Enclosing the natural occupation numbers of the phenothiazine radical cation

The phenothiazine radical cation, C₁₂H₉NS⁺, has the SMILES c1ccc2c(c1)Nc1ccccc1S2 when neutral, whose order numbers its heavy atoms. It is held planar, with these (y, z) in Å and their images under y → −y: C1 (3.64, −0.71), C2 (3.77, 0.70), C3 (2.63, 1.49), C4 (1.35, 0.92), C5 (1.24, −0.50), C6 (2.39, −1.30), N7 (0, −1.10), S14 (0, 1.97). Hydrogens lie on the outer bisectors, with C–H = 1.09 Å and N–H = 1.01 Å. Ĥ is the Coulomb Hamiltonian of 15 π electrons (88 more are frozen) in 10 orbitals: π₁² π₂² π₃² π₄² π₅² π₆² π₇² π₈¹ of Hartree–Fock (ROHF) in 6-31G, and the lowest 2 of the 6 virtual π combinations closest to the STO-3G space. Its rounded integrals define a finite-basis problem, not the continuum one. Energies are in mEh, with totals counted from E(ROHF) = −911.166 Eh. The spin-averaged Fock levels are π₁ −772 (35% on N7), π₂ −673, π₃ −650 (34% on S14), π₄ −584, π₅ −514 (17% each on C6 and C9), π₆ −493 (16% each on C11 and C2), π₇ −464, π₈ −312 (26% on S14), π₉ 24 (16% each on C5 and C8) and π₁₀ 68 (17% each on C12 and C3). Percentages are uncertified weights of orbitals on atoms and, below, of vectors in excitations i → a of the ROHF determinant (only the largest are listed).

ψ is the lowest of 1650 ²B₁ states (in C₂v), and n₁ ≥ … ≥ n₁₀ are the eigenvalues of its spin-summed one-electron density matrix. Given sharp floors L under its energy and β under the next level, bound them from the energies E and occupations of trial states φ: configuration interaction truncated by excitation rank. Bounds are rounded outwards. Widths are taken from the printed bounds; other table entries, intermediate steps and diagnostics use unrounded values.

As an exception, sums of occupations come from their rounded bounds. The margin (±) from Weyl's inequality is rounded up.

The second ²B₁ level (94% π₇ → π₈), rounded down, is β = 62. A verified Cholesky factorization of Ĥ − β plus a rank-one term proves that only ψ lies below it (this step needs the whole matrix, and is not timed below). A converged Temple bound gives L ≈ −25.49649. By Eckart, the angle between φ and ψ has sin²θ ≤ (E − L)/(β − L). Half of any orbital's occupation is a probability, sin²α, and no measurement separates two states by more than their angle, so α moves by at most θ. By min–max this holds for each n_k.

CISD lies 0.78536 above L, so θ ≤ arcsin √(0.78536/87.496) ≈ 0.09489. Its n₉ = 0.0274 has α = 0.1173, so ψ's lies between 2 sin²(0.1173 − θ) and 2 sin²(0.1173 + θ), in [0.001, 0.089]. Its n₇ = 1.9795 has α = 1.4694, so ψ's lies between 2 sin²(1.4694 − θ) and 2 sin²(1.4694 + θ), in [1.923, 2]. Weyl's inequality with the trace distance gives only n₉ = 0.0274 ± 0.190, which does not even prove it positive. The last column divides by the uncertified true n₉ = 0.0300.
φ | dimension | ms to find φ | E − L | θ ≤ | true θ (uncertified) | n₇ of φ | of ψ | n₉ of φ | of ψ | width/n₉
ROHF | 1 | <0.1 | 25.5 | 0.571 | 0.18 | 2 | [1.417, 2] | 0 | [0, 0.583] | 19
CIS | 17 | 0.3 | 24.7 | 0.560 | 0.18 | 1.9988 | [1.392, 2] | 0.0012 | [0, 0.608] | 20
CISD | 190 | 3 | 0.785 | 0.0949 | 0.026 | 1.9795 | [1.923, 2] | 0.0274 | [0.001, 0.089] | 2.9
CISDT | 740 | 63 | 0.251 | 0.0536 | 0.013 | 1.9783 | [1.950, 1.995] | 0.0292 | [0.009, 0.061] | 1.7
CISDTQ | 1402 | 400 | 0.00273 | 0.00559 | 0.0012 | 1.9777 | [1.9753, 1.9800] | 0.0299 | [0.0272, 0.0328] | 0.19

With CISDTQ's θ ≤ 0.00559:
occupation | φ's natural orbital | in φ | α | in ψ
n₁ | 95% π₁ | 1.9983 | 1.5413 | [1.9975, 1.9989]
n₂ | 92% π₂ | 1.9971 | 1.5327 | [1.9961, 1.9979]
n₃ | 79% π₄ | 1.9957 | 1.5242 | [1.9945, 1.9967]
n₄ | 73% π₃ | 1.9950 | 1.5208 | [1.9938, 1.9961]
n₅ | 98% π₅ | 1.9883 | 1.4944 | [1.9865, 1.9900]
n₆ | 97% π₇ | 1.9874 | 1.4914 | [1.9855, 1.9892]
n₇ | 90% π₆ | 1.9777 | 1.4650 | [1.9753, 1.9800]
n₈ | 100% π₈ | 1.0101 | 0.7904 | [0.998, 1.022]
n₉ | 100% π₉ | 0.0299 | 0.1227 | [0.0272, 0.0328]
n₁₀ | 100% π₁₀ | 0.0205 | 0.1014 | [0.0182, 0.0228]

The weak occupations, from n₉ on, add up to [0.045, 0.056], while 15 less the others gives [0.029, 0.073]. Between 0.02 and 1.98, a common rule for choosing active orbitals, lie n₈ to n₉, and n₇ and n₁₀ remain undecided. Lowering L by 0.1 would widen n₉ to [0.015, 0.049], by 1 to [0.0005, 0.1034] and by 10 to [0, 0.377].